Mean inverse distances in the exact ground state of masses 2, 1 and ∞ and charges −3/4, −1 and 10

In the 3D continuum (ħ = 1), three particles with masses 2, 1 and ∞ and charges −3/4, −1 and 10 have
H = p₁²/4 + p₂²/2 + 3/(4r₁₂) − 15/(2r₁₃) − 10/r₂₃.
E is the bottom of the spectrum, with particle 3 fixed. Bound ⟨1/r₁₂⟩ and ⟨1/r₂₃⟩ in the ground state.

Final and intermediate bounds are rounded outwards (lower ones down, upper ones up), with their coefficients rounded in the safe direction and ⟨r₁₂⟩ up. Percentages come from the printed numbers.

1. A trial state. Any state's mean energy bounds E from above. Put r₁₂ = x + y, r₁₃ = x + z, r₂₃ = y + z, with volume r₁₂r₁₃r₂₃ dx dy dz. For the weight exp(−αx − βy − γz), let Π = αβγ. In units of 1/Π³, the overlap (the integral of 1) is 2(α + β + γ)(αβ + αγ + βγ) − 4Π, and the integral of 1/r₁₂ is 2α²β² + (α + β + γ)Π. By parts, ψ = e^(−F) has ⟨p²⟩ = ⟨∇²F⟩/2. Take ψ = exp(−3r₁₃/2 − r₂₃).
ψ² has (α, β, γ) = (3, 2, 5), Π = 30 and overlap 2·10·31 − 4·30 = 500. 1/r₁₂ gives 2·6² + 300 = 372, 1/r₁₃ gives 2·15² + 300 = 750 and 1/r₂₃ gives 2·10² + 300 = 500.
Then p₁² gives (3/2)·750 = 1125 and p₂² gives 500. The kinetic energy is (1/4)·1125 + (1/2)·500 = 2125/4 and the net attraction is −(3/4)·372 + (15/2)·750 + 10·500 = 10346.
Multiplying the exponents by λ gives ⟨H⟩ ≤ 1.0625λ² − 20.692λ. At λ ≈ 9.737, E ≤ −20.692²/(4·1.0625) ≤ −100.743. That's below the threshold −225/4, so a ground state exists.

2. Bazley's bound. Without 3/(4r₁₂) the ground state is exp(−15r₁₃ − 10r₂₃), at −225/4 − 50 = −425/4, and the next level is 75/2 higher. The bare ground state has ⟨r₁₂⟩ = 3/30 + 3/20 − (3·15² + 7·15·10 + 3·10²)/(2·25³) = 0.1852, so by Cauchy–Schwarz 3/(4r₁₂) is at least (3/4)/0.1852 times its projector. That lifts this one state and leaves the next level where it is.
E ≥ −425/4 + min((3/4)/0.1852, 75/2) ≥ −102.201.

3. Varying the repulsion. The ground state is a trial state for H + s/r₁₂, so a lower bound L on that gives s⟨1/r₁₂⟩ ≥ L + 100.743.
s = −0.75: L = −425/4 = −106.25, so ⟨1/r₁₂⟩ ≤ 7.35.
s = −0.375: L = −425/4 + min((3/8)/0.1852, 75/2) ≥ −104.226, so ⟨1/r₁₂⟩ ≤ 9.29.
s = 3.05: L = −425/4 + min(3.8/0.1852, 75/2) ≥ −85.732, so ⟨1/r₁₂⟩ ≥ 4.92.
s = 6.15: L = −425/4 + min(6.9/0.1852, 75/2) ≥ −68.993, so ⟨1/r₁₂⟩ ≥ 5.16.
s = 9.25: L = −425/4 + min(10/0.1852, 75/2) = −68.75, so ⟨1/r₁₂⟩ ≥ 3.45.

4. Varying particle 2's attraction. The same works for H + s/r₂₃. For 1s exponents a and b, ⟨r₁₂⟩ = 3/(2a) + 3/(2b) − (3a² + 7ab + 3b²)/(2(a + b)³).
s = −3: the exponent becomes 13 and ⟨r₁₂⟩ ≤ 0.1574; L = −225/4 − 13²/2 + min((3/4)/0.1574, 42.1875) ≥ −135.986, so ⟨1/r₂₃⟩ ≤ 11.8.
s = −2: the exponent becomes 12 and ⟨r₁₂⟩ ≤ 0.1649; L = −225/4 − 12²/2 + min((3/4)/0.1649, 42.1875) ≥ −123.702, so ⟨1/r₂₃⟩ ≤ 11.5.
s = 2: the exponent becomes 8 and ⟨r₁₂⟩ ≤ 0.2174; L = −225/4 − 8²/2 + min((3/4)/0.2174, 24) ≥ −84.801, so ⟨1/r₂₃⟩ ≥ 7.97.
s = 3: the exponent becomes 7 and ⟨r₁₂⟩ ≤ 0.2412; L = −225/4 − 7²/2 + min((3/4)/0.2412, 18.375) ≥ −77.641, so ⟨1/r₂₃⟩ ≥ 7.70.

5. The virial theorem. The kinetic energy is T = −E ≥ 100.743, and dilating the bare bound −425/4 limits the attraction to 2√((425/4)T). The repulsion is the attraction less 2T, and that limit falls for T > 425/16, so ⟨1/r₁₂⟩ ≤ 2(√((425/4)·100.743) − 100.743)/(3/4) ≤ 7.25.

Result: 5.16 ≤ ⟨1/r₁₂⟩ ≤ 7.25 and 7.97 ≤ ⟨1/r₂₃⟩ ≤ 11.5. The trial state has 7.24 and 9.74, and the widths are 28.9% and 36.2% of those, against 1.4% for the energy. A large basis gives 7.11 and 9.64 (uncertified).

Second case. Three particles with masses 2, 1 and ∞ and charges −3/2, −1 and 10 have
H = p₁²/4 + p₂²/2 + 3/(2r₁₂) − 15/r₁₃ − 10/r₂₃.

1. A trial state. Take ψ = exp(−7r₁₃/2 − r₂₃).
ψ² has (α, β, γ) = (7, 2, 9), Π = 126 and overlap 2·18·95 − 4·126 = 2916. 1/r₁₂ gives 2·14² + 2268 = 2660, 1/r₁₃ gives 2·63² + 2268 = 10206 and 1/r₂₃ gives 2·18² + 2268 = 2916.
Then p₁² gives (7/2)·10206 = 35721 and p₂² gives 2916. The kinetic energy is (1/4)·35721 + (1/2)·2916 = 41553/4 and the net attraction is −(3/2)·2660 + 15·10206 + 10·2916 = 178260.
Multiplying the exponents by λ gives ⟨H⟩ ≤ 3.5625λ² − 61.1316λ. At λ ≈ 8.580, E ≤ −61.1316²/(4·3.5625) ≤ −262.25. That's below the threshold −225, so a ground state exists.

2. Bazley's bound. Without 3/(2r₁₂) the ground state is exp(−30r₁₃ − 10r₂₃), at −225 − 50 = −275, and the next level is 75/2 higher. The bare ground state has ⟨r₁₂⟩ = 3/60 + 3/20 − (3·30² + 7·30·10 + 3·10²)/(2·40³) = 41/256, so by Cauchy–Schwarz 3/(2r₁₂) is at least (3/2)/(41/256) times its projector.
E ≥ −275 + min((3/2)/(41/256), 75/2) = −10891/41 ≥ −265.64.

3. Varying the repulsion. The ground state is a trial state for H + s/r₁₂, so a lower bound L on that gives s⟨1/r₁₂⟩ ≥ L + 262.25.
s = −1.5: L = −275, so ⟨1/r₁₂⟩ ≤ 8.5.
s = −0.75: L = −275 + min((3/4)/0.1602, 75/2) ≥ −270.32, so ⟨1/r₁₂⟩ ≤ 10.8.
s = 2.3: L = −275 + min(3.8/0.1602, 75/2) ≥ −251.28, so ⟨1/r₁₂⟩ ≥ 4.76.
s = 4.5: L = −275 + min(6.0/0.1602, 75/2) ≥ −237.55, so ⟨1/r₁₂⟩ ≥ 5.48.
s = 7.5: L = −275 + min(9/0.1602, 75/2) = −237.5, so ⟨1/r₁₂⟩ ≥ 3.3.

4. Varying particle 2's attraction. The same works for H + s/r₂₃.
s = −5: the exponent becomes 15 and ⟨r₁₂⟩ ≤ 0.1142; L = −225 − 15²/2 + min((3/2)/0.1142, 84.375) ≥ −324.37, so ⟨1/r₂₃⟩ ≤ 12.5.
s = −3: the exponent becomes 13 and ⟨r₁₂⟩ ≤ 0.1281; L = −225 − 13²/2 + min((3/2)/0.1281, 63.375) ≥ −297.80, so ⟨1/r₂₃⟩ ≤ 11.9.
s = 3: the exponent becomes 7 and ⟨r₁₂⟩ ≤ 0.2217; L = −225 − 7²/2 + min((3/2)/0.2217, 18.375) ≥ −242.74, so ⟨1/r₂₃⟩ ≥ 6.50.
s = 5: the exponent becomes 5 and ⟨r₁₂⟩ ≤ 0.3054; L = −225 − 5²/2 + min((3/2)/0.3054, 9.375) ≥ −232.59, so ⟨1/r₂₃⟩ ≥ 5.93.

5. The virial theorem. The kinetic energy is T = −E ≥ 262.25, and dilating the bare bound −275 limits the attraction to 2√(275T). The repulsion is the attraction less 2T, and that limit falls for T > 275/4, so ⟨1/r₁₂⟩ ≤ 2(√(275·262.25) − 262.25)/(3/2) ≤ 8.40.

Result: 5.48 ≤ ⟨1/r₁₂⟩ ≤ 8.40 and 6.50 ≤ ⟨1/r₂₃⟩ ≤ 11.9. The trial state has 7.83 and 8.58, and the widths are 37.3% and 62.9% of those, against 1.3% for the energy. A large basis gives 7.94 and 8.85 (uncertified).

Third case. Three particles with masses 2, 1 and ∞ and charges −2, −1 and 10 have
H = p₁²/4 + p₂²/2 + 2/r₁₂ − 20/r₁₃ − 10/r₂₃.

1. A trial state. Take ψ = exp(−5r₁₃/2 − r₂₃/2).
ψ² has (α, β, γ) = (5, 1, 6), Π = 30 and overlap 2·12·41 − 4·30 = 864. 1/r₁₂ gives 2·5² + 360 = 410, 1/r₁₃ gives 2·30² + 360 = 2160 and 1/r₂₃ gives 2·6² + 360 = 432.
Then p₁² gives (5/2)·2160 = 5400 and p₂² gives (1/2)·432 = 216. The kinetic energy is (1/4)·5400 + (1/2)·216 = 1458 and the net attraction is −2·410 + 20·2160 + 10·432 = 46700.
Multiplying the exponents by λ gives ⟨H⟩ ≤ 1.6875λ² − 54.0509λ. At λ ≈ 16.02, E ≤ −54.0509²/(4·1.6875) ≤ −432.81. That's below the threshold −400, so a ground state exists.

2. Bazley's bound. Without 2/r₁₂ the ground state is exp(−40r₁₃ − 10r₂₃), at −400 − 50 = −450, and the next level is 75/2 higher. The bare ground state has ⟨r₁₂⟩ = 3/80 + 3/20 − (3·40² + 7·40·10 + 3·10²)/(2·50³) = 0.1559, so by Cauchy–Schwarz 2/r₁₂ is at least 2/0.1559 times its projector.
E ≥ −450 + min(2/0.1559, 75/2) ≥ −437.18.

3. Varying the repulsion. The ground state is a trial state for H + s/r₁₂, so a lower bound L on that gives s⟨1/r₁₂⟩ ≥ L + 432.81.
s = −2: L = −450, so ⟨1/r₁₂⟩ ≤ 8.60.
s = −1: L = −450 + min(1/0.1559, 75/2) ≥ −443.59, so ⟨1/r₁₂⟩ ≤ 10.8.
s = 1.9: L = −450 + min(3.9/0.1559, 75/2) ≥ −424.99, so ⟨1/r₁₂⟩ ≥ 4.11.
s = 3.8: L = −450 + min(5.8/0.1559, 75/2) ≥ −412.80, so ⟨1/r₁₂⟩ ≥ 5.26.
s = 6.7: L = −450 + min(8.7/0.1559, 75/2) = −412.5, so ⟨1/r₁₂⟩ ≥ 3.03.

4. Varying particle 2's attraction. The same works for H + s/r₂₃.
s = −6: the exponent becomes 16 and ⟨r₁₂⟩ ≤ 0.1027; L = −400 − 16²/2 + min(2/0.1027, 96) ≥ −508.53, so ⟨1/r₂₃⟩ ≤ 12.7.
s = −3: the exponent becomes 13 and ⟨r₁₂⟩ ≤ 0.1229; L = −400 − 13²/2 + min(2/0.1229, 63.375) ≥ −468.23, so ⟨1/r₂₃⟩ ≤ 11.9.
s = 3: the exponent becomes 7 and ⟨r₁₂⟩ ≤ 0.2186; L = −400 − 7²/2 + min(2/0.2186, 18.375) ≥ −415.36, so ⟨1/r₂₃⟩ ≥ 5.81.
s = 6: the exponent becomes 4 and ⟨r₁₂⟩ ≤ 0.3775; L = −400 − 4²/2 + min(2/0.3775, 6) ≥ −402.71, so ⟨1/r₂₃⟩ ≥ 5.01.

5. The virial theorem. The kinetic energy is T = −E ≥ 432.81, and dilating the bare bound −450 limits the attraction to 2√(450T). The repulsion is the attraction less 2T, and that limit falls for T > 225/2, so ⟨1/r₁₂⟩ ≤ 2(√(450·432.81) − 432.81)/2 ≤ 8.52.

Result: 5.26 ≤ ⟨1/r₁₂⟩ ≤ 8.52 and 5.81 ≤ ⟨1/r₂₃⟩ ≤ 11.9. The trial state has 7.60 and 8.01, and the widths are 42.9% and 76.0% of those, against 1.0% for the energy. A large basis gives 7.78 and 8.29 (uncertified).